The order of the low levels of He₅H⁹⁺ (centred trigonal bipyramid, R = 1.25 bohr)

Two electrons move in the continuum around fixed nuclei: He(1) and He(2) are the poles of a trigonal bipyramid and He(3), He(4) and He(5) its equator, all at a distance R from H at its centre, where R = 1.25. In atomic units Ĥ = h₁ + h₂ + 1/r₁₂, with h = −∇²/2 − 1/r_H − 2/r_He(1) − 2/r_He(2) − 2/r_He(3) − 2/r_He(4) − 2/r_He(5). Energies omit the nuclear repulsion, 5·2/1.25 + 6·4/1.7678 + 3·4/2.1651 + 4/2.5 ≈ 28.719. The point group is D3h, with H at (0, 0, 0), He(1) at (0, 0, 1.25) and He(3) at (1.25, 0, 0) and the others placed by symmetry. Levels are numbered 1¹A₁′, 2¹A₁′, … in each sector. How much of their order can be proved?

Bounds are rounded outwards (lower ones down, upper ones up). Gaps come from the printed numbers.

The states of h below −3.06 are counted by the eigenvalues above 1 of its Birman–Schwinger kernel. Expanding that in 1710 Sturmians, with a bound on the rest, shows that eigenvalue number 23 is at most 0.979, so there are only 22: 6×a₁′ + 3×a₂″ + 4×e′ + 2×e″ + a₂′. Gaussian orbitals |i⟩ approximate those, and e′ + e″ + a₂″ more allow for correlation. Bounds on their residuals prove h ≥ Σ eᵢ|i⟩⟨i| − 3.06(1 − P), where P projects on all 27. These are the main ones used below, with their radius about the centre of charge, their mean inverse distance from each kind of centre (which shows where they sit) and their e:

orbital | √⟨r²⟩ | ⟨1/r_H⟩ | ⟨1/r_He(1)⟩ | ⟨1/r_He(3)⟩ | e
1a₁′ | 0.998 | 1.44 | 0.85 | 0.82 | −8.265
1a₂″ | 1.29 | 0.90 | 1.27 | 0.61 | −7.032
1e′ | 1.31 | 0.89 | 0.61 | 1.04 | −6.856
2a₁′ | 1.42 | 0.78 | 1.15 | 0.77 | −6.217
3a₁′ | 1.4 | 1.37 | 0.71 | 0.80 | −5.434
2e′ | 1.5 | 0.78 | 0.59 | 0.73 | −4.858

Without repulsion a configuration has its bare energy, the sum of its e. A state with an electron outside P is only known to lie above −8.265 − 3.06 = −11.325, a ceiling on every bound from these orbitals. Bazley's projection restores part of the repulsion: by Cauchy–Schwarz, 1/r₁₂ is at least the operator that is (Q r₁₂ Q)⁻¹ on a set Q of configurations and 0 elsewhere, so that replacement lowers every level. Here Q holds all 729 products, and the true Ĥ in the same space gives upper bounds (14 s). Each gap is relative to the level's distance below the one-electron ion at −8.264.

level | leading configuration (uncertified) | its bare energy | lower | upper | gap
1¹A₁′ | (1a₁′)² 97% | −8.265 − 8.265 = −16.530 | −15.655 | −15.611 | 0.60%
1³A₂″ | 1a₁′ 1a₂″ 99% | −8.265 − 7.032 = −15.297 | −14.684 | −14.669 | 0.23%
1³E′ | 1a₁′ 1e′ over 99% | −8.265 − 6.856 = −15.121 | −14.498 | −14.482 | 0.26%
1¹A₂″ | 1a₁′ 1a₂″ 97% | −8.265 − 7.032 = −15.297 | −14.422 | −14.360 | 1.0%
1¹E′ | 1a₁′ 1e′ 95% | −8.265 − 6.856 = −15.121 | −14.303 | −14.247 | 0.94%
2¹A₁′ | 1a₁′ 2a₁′ 81% | −8.265 − 6.217 = −14.482 | −13.846 | −13.820 | 0.47%
1³A₁′ | 1a₁′ 2a₁′ over 99% | −8.265 − 6.217 = −14.482 | −13.843 | −13.817 | 0.47%
1³E″ | 1a₂″ 1e′ over 99% | −7.032 − 6.856 = −13.888 | −13.284 | −13.265 | 0.38%
1¹E″ | 1a₂″ 1e′ 98% | −7.032 − 6.856 = −13.888 | −13.275 | −13.255 | 0.40%
3¹A₁′ | (1a₂″)² 75% | −7.032 − 7.032 = −14.064 | −13.217 | −13.115 | 2.1%
1³A₂′ | (1e′)² over 99% | −6.856 − 6.856 = −13.712 | −13.175 | −13.162 | 0.27%
2³A₁′ | 1a₁′ 3a₁′ 99% | −8.265 − 5.434 = −13.699 | −13.060 | −13.020 | 0.84%
2¹E′ | (1e′)² 85% | −6.856 − 6.856 = −13.712 | −13.034 | −12.991 | 0.91%
4¹A₁′ | 1a₁′ 3a₁′ 62% | −8.265 − 5.434 = −13.699 | −12.932 | −12.800 | 2.9%
2³A₂″ | 1a₂″ 2a₁′ 99% | −7.032 − 6.217 = −13.249 | −12.742 | −12.726 | 0.36%
5¹A₁′ | (1e′)² 62% | −6.856 − 6.856 = −13.712 | −12.729 | −12.605 | 2.9%
2³E′ | 1e′ 2a₁′ 89% | −6.856 − 6.217 = −13.073 | −12.539 | −12.518 | 0.49%
3³E′ | 1a₁′ 2e′ 89% | −8.265 − 4.858 = −13.123 | −12.504 | −12.472 | 0.76%
3¹E′ | 1a₁′ 2e′ 76% | −8.265 − 4.858 = −13.123 | −12.469 | −12.424 | 1.1%

The same calculation puts every other level at −12.344 or above, so exactly 6·1 + 4·2 + 5·3 + 4·6 = 53 states lie lower, counting each level's spin and spatial degeneracy. The proved order is 1¹A₁′ < 1³A₂″ < 1³E′ < 1¹A₂″ < 1¹E′ < {2¹A₁′, 1³A₁′} < {1³E″, 1¹E″} < {3¹A₁′, 1³A₂′} < {2³A₁′, 2¹E′} < 4¹A₁′ < {2³A₂″, 5¹A₁′} < 2³E′ < 3³E′ < 3¹E′, with overlapping enclosures in braces. Repulsion puts 1¹E″ below 3¹A₁′, although 1a₂″ 1e′ starts 0.176 above (1a₂″)².

Separate Temple–Lehmann bounds with correlated Gaussians narrow 1¹A₁′ to [−15.617799, −15.617459], 1³A₂″ to [−14.670752, −14.670559] and 1³E′ to [−14.484130, −14.483648].

Where one configuration makes up at least half of both a triplet and a singlet of the same symmetry, the best of these enclosures test Hund's rule. The means are those of the pure configuration in each spin:

configuration | levels | ⟨r₁₂⟩ | ⟨1/r₁₂⟩ | singlet − triplet | lower level
1a₁′ 1a₂″ | 1³A₂″, 1¹A₂″ | 1.76, 1.27 | 0.641, 1.01 | [0.248559, 0.310752] | triplet
1a₁′ 1e′ | 1³E′, 1¹E′ | 1.73, 1.35 | 0.652, 0.959 | [0.180648, 0.237130] | triplet
1a₁′ 2a₁′ | 1³A₁′, 2¹A₁′ | 1.66, 1.59 | 0.674, 0.848 | [−0.029, 0.023] | undecided
1a₂″ 1e′ | 1³E″, 1¹E″ | 1.76, 1.75 | 0.631, 0.664 | [−0.010, 0.029] | undecided
1a₁′ 3a₁′ | 2³A₁′, 4¹A₁′ | 1.65, 1.53 | 0.692, 0.997 | [0.088, 0.260] | triplet
1a₁′ 2e′ | 3³E′, 3¹E′ | 1.74, 1.67 | 0.661, 0.766 | [0.003, 0.080] | triplet